Exactly solvable pieces for the spin-1/2 Heisenberg model on the J₁–J₂–J₃ simple cubic lattice, J = (1, 1/2, 1/4)

Spins 1/2 sit on the infinite J₁–J₂–J₃ simple cubic lattice. Its 3D cell has one site (A), and A(1,0,0) is A shifted by (1,0,0) cells. Each cell's 13 bonds form three symmetry classes:
class 1, J₁ = 1: A–A(1,0,0), A–A(0,1,0), A–A(0,0,1) (first neighbours, making a connected net)
class 2, J₂ = 1/2: A–A(1,1,0), A–A(1,−1,0), A–A(1,0,1), A–A(1,0,−1), A–A(0,1,1), A–A(0,1,−1) (second neighbours, making separate nets)
class 3, J₃ = 1/4: A–A(1,1,1), A–A(1,1,−1), A–A(1,−1,1), A–A(1,−1,−1) (third neighbours, making separate nets)
H = Σ J Sᵢ·Sⱼ counts each bond once, with ħ = 1. Bound the ground-state energy per site, e.

Decimal bounds are rounded outwards (lower ones down, upper ones up). Gaps and percentages come from the printed numbers.

Let cₖ be the mean of ⟨S·S⟩ over class k. The classes have 3, 6 and 4 bonds per site, so e = 3c₁ + 3c₂ + c₃. An operator inequality on a small piece, averaged over its symmetry copies, constrains c₁, c₂ and c₃ in any state. Minimizing e under such constraints gives a lower bound. A piece's sites are numbered as listed, and a sum of spins shares its letter with its quantum number.

Single bonds allow −3/4 ≤ c₁, c₂, c₃ ≤ 1/4, so e ≥ −21/4, with the optimum c = (−3/4, −3/4, −3/4).

Stars.
(a) On the six-arm star {A, A(1,0,0), A(−1,0,0), A(0,1,0), A(0,−1,0), A(0,0,1), A(0,0,−1)}, K = S₂+…+S₇ and T = S₁+K give S₁·K = (1/2)T(T+1) − (1/2)K(K+1) − 3/8, with minimum −2 at (K, T) = (3, 5/2) (next −3/2 at (2, 3/2), then −1 at (1, 1/2)). Its six bonds of class 1 give 6c₁ ≥ −2, which the last optimum's −9/2 violates.
(b) On the 14-arm star {A, A(1,0,0), A(−1,0,0), A(0,1,0), A(0,−1,0), A(0,0,1), A(0,0,−1), A(1,1,1), A(1,1,−1), A(1,−1,1), A(1,−1,−1), A(−1,1,1), A(−1,1,−1), A(−1,−1,1), A(−1,−1,−1)}, K = S₂+…+S₁₅ and T = S₁+K give S₁·K = (1/2)T(T+1) − (1/2)K(K+1) − 3/8, with minimum −4 at (K, T) = (7, 13/2) (next −7/2 at (6, 11/2), then −3 at (5, 9/2)). Its six class-1 and eight class-3 bonds give 6c₁ + 8c₃ ≥ −4, which the last optimum's −21/2 violates.
(c) On the 18-arm star {A, A(1,0,0), A(−1,0,0), A(0,1,0), A(0,−1,0), A(0,0,1), A(0,0,−1), A(1,1,0), A(1,−1,0), A(−1,1,0), A(−1,−1,0), A(1,0,1), A(1,0,−1), A(−1,0,1), A(−1,0,−1), A(0,1,1), A(0,1,−1), A(0,−1,1), A(0,−1,−1)}, K = S₂+…+S₁₉ and T = S₁+K give S₁·K = (1/2)T(T+1) − (1/2)K(K+1) − 3/8, with minimum −5 at (K, T) = (9, 17/2) (next −9/2 at (8, 15/2), then −4 at (7, 13/2)). Its six class-1 and twelve class-2 bonds give 6c₁ + 12c₂ ≥ −5, which the last optimum's −27/2 violates.
By (a), (b) and (c), e = (1/8)(6c₁) + (1/8)(6c₁ + 8c₃) + (1/4)(6c₁ + 12c₂) ≥ −1/4 − 1/2 − 5/4 = −2, now at c = (−1/3, −1/4, −1/4).

Simplices.
(d) On the 7-site simplex {A, A(1,0,0), A(0,−1,0), A(0,0,−1), A(1,−1,0), A(1,0,−1), A(0,−1,−1)}, T = S₁+…+S₇ gives (the sum of all pairs' products among S₁, S₂, S₃, S₄, S₅, S₆, S₇) = (1/2)T(T+1) − 21/8, with minimum −9/4 at T = 1/2 (next −3/4 at 3/2, then 7/4 at 5/2). Its nine class-1, nine class-2 and three class-3 bonds give 9c₁ + 9c₂ + 3c₃ ≥ −9/4, which the last optimum's −6 violates.
By (d), e = (1/3)(9c₁ + 9c₂ + 3c₃) ≥ −3/4, now at c = (−1/3, 0, 1/4).

Complete multipartite pieces.
(e) On the square pyramid {A(1,0,1), A, A(2,0,0), A(1,1,0), A(1,−1,0)}, K = S₂+S₃, L = S₄+S₅ and T = S₁+K+L give S₁·K + S₁·L + K·L = (1/2)T(T+1) − (1/2)L(L+1) − (1/2)K(K+1) − 3/8, with minimum −2 at (K, L, T) = (1, 1, 1/2) (next −1 at (0, 1, 1/2)), up to swapping like groups of sites. Its eight bonds of class 2 give 8c₂ ≥ −2, which the last optimum's 0 satisfies.
They gain nothing, as c = (−1/3, 0, 1/4) still satisfies all 100 inequalities kept for these pieces. The others aren't listed here.

Pieces with weighted inner bonds gain nothing, as c = (−1/4, 0, 0) has the same energy and satisfies the earlier ones and all 3137 inequalities kept for these pieces, which aren't listed here.

Trial states give upper bounds.
Put A up, reversing with each step along the third axis. Then 1 of 3, 4 of 6 and 4 of 4 bonds are antiparallel, so c = (1/12, −1/12, −1/4) and e ≤ −1/4 = −0.25.
On each antiparallel bond of class 1, with i up and j down, now apply exp(−2iθ SˣᵢSʸⱼ), and write s = sin θ, u = cos θ. These gates commute, and a partner of spin S shortens a site's mean spin by u^(2S). Summing 2S over a site's partners gives m = 2. With g = uᵐ⁻¹, a gated bond's ⟨S·S⟩ is multiplied by gᵢgⱼ + s(gᵢ + gⱼ), and any other's by u^(2S) for each partner that its ends don't share:
  c₁ = −(1/12)u² + (1/6)u⁴ − (1/6)su
  c₂ = −(1/12)u⁴
  c₃ = −(1/4)u⁴
At s = 0.53, c ≈ (−0.0486, −0.0431, −0.1293) and e ≤ −0.4044.
Or isolate the tetrahedron {A, A(0,1,1), A(0,1,0), A(0,0,1)}, repeated by (1,1,−1), (1,0,1) and (1,−1,−1). Rotation-averaged ground states make all other bonds vanish. On {A, A(0,1,1), A(0,1,0), A(0,0,1)}, K = S₁+S₂, L = S₃+S₄ and T = K+L give K·L + (1/2)S₃·S₄ + (1/2)S₁·S₂ = (1/2)T(T+1) − (1/4)L(L+1) − (1/4)K(K+1) − 3/4, with minimum −7/4 at (K, L, T) = (1, 1, 0). So e ≤ (−7/4)/4 = −7/16 = −0.4375.

Each row keeps the pieces above it, except in the last column. Gaps run from the exact fractions above to the −7/16 of the product of pieces, relative to its magnitude.
pieces added | inequalities kept for these pieces (the strongest for each left side) | e ≥ | gap | e ≥ from these and single bonds
single bonds | 6 | −5.2500 | 1100% | −5.2500
stars | 10 | −2.0000 | 357% | −2.0000
simplices | 12 | −0.7500 | 71% | −0.7500
complete multipartite pieces | 100 | −0.7500 | 71% | −0.9167
pieces with weighted inner bonds | 3137 | −0.7500 | 71% | −0.7500
The last column also rests on:
  9c₁ + 8c₂ + 3c₃ ≥ −5/2, from equal weights on the complete multipartite graph of 1 + 1 + 1 + 1 + 1 + 2 sites {A, A(0,0,1), A(1,1,0), A(1,0,1), A(0,1,1), A(1,0,0), A(0,1,0)}
  18c₁ + 18c₂ + 6c₃ ≥ −9/2, from weights 2 (3–4, 3–5, 3–6, 3–7, 3–8, 4–5, 4–6, 4–7, 4–8, 5–6, 5–7, 5–8, 6–7, 6–8, 7–8) and 1 (1–3, 1–4, 1–5, 1–6, 1–7, 1–8, 2–3, 2–4, 2–5, 2–6, 2–7, 2–8) on the 8-site piece {A, A(1,1,1), A(1,0,0), A(0,1,0), A(0,0,1), A(1,1,0), A(1,0,1), A(0,1,1)}
  for complete multipartite pieces, e = (1/24)(8c₂) + (1/3)(9c₁ + 8c₂ + 3c₃) ≥ −1/12 − 5/6 = −11/12
  for pieces with weighted inner bonds, e = (1/6)(18c₁ + 18c₂ + 6c₃) ≥ −3/4
Of the inequalities kept in all rows together, 3252 aren't printed above, as no bound in the table needs them.

So −0.7500 ≤ e ≤ −0.4375. With e ≤ −7/16, single bonds and the lettered inequalities force c₁ ≥ −0.334; c₂ ≥ −0.250; c₃ ≥ −0.688.

Varying J₂ alone also uses:
  11c₂ ≥ −9/4, from weights 3 (1–2) and 1 (1–3, 1–4, 1–5, 1–6, 2–3, 2–4, 2–5, 2–6) on the 6-site piece {A, A(1,1,0), A(1,0,1), A(1,0,−1), A(0,1,1), A(0,1,−1)}
  36c₁ + 12c₂ ≥ −9, from weights 6 (1–2, 1–3, 1–4, 1–5, 1–6, 1–7) and 1 (2–4, 2–5, 2–6, 2–7, 3–4, 3–5, 3–6, 3–7, 4–6, 4–7, 5–6, 5–7) on the 7-site piece {A, A(1,0,0), A(−1,0,0), A(0,1,0), A(0,−1,0), A(0,0,1), A(0,0,−1)}
  24c₁ + 18c₂ + 12c₃ ≥ −15/2, from weights 7 (1–2), 3 (1–3, 1–4, 1–5, 1–6, 1–7, 1–8, 2–3, 2–4, 2–5, 2–6, 2–7, 2–8) and 1 (3–4, 3–5, 3–6, 3–7, 3–8, 4–5, 4–6, 4–7, 4–8, 5–6, 7–8) on the 8-site piece {A, A(1,1,0), A(1,0,0), A(0,1,0), A(0,0,1), A(1,1,1), A(0,0,−1), A(1,1,−1)}
The bound is then a broken line:
J₂ | optimal c | e ≥
0 to 1/8 | (−1/3, 1/4, −1/4) | −5/4 + (3/2)J₂
1/8 to 11/36 | (−4/13, 9/52, −7/26) | −31/26 + (27/26)J₂
11/36 to 1/2 | (−2/7, 3/28, −3/14) | −15/14 + (9/14)J₂
1/2 to 2 | (0, −9/44, −3/22) | −3/22 − (27/22)J₂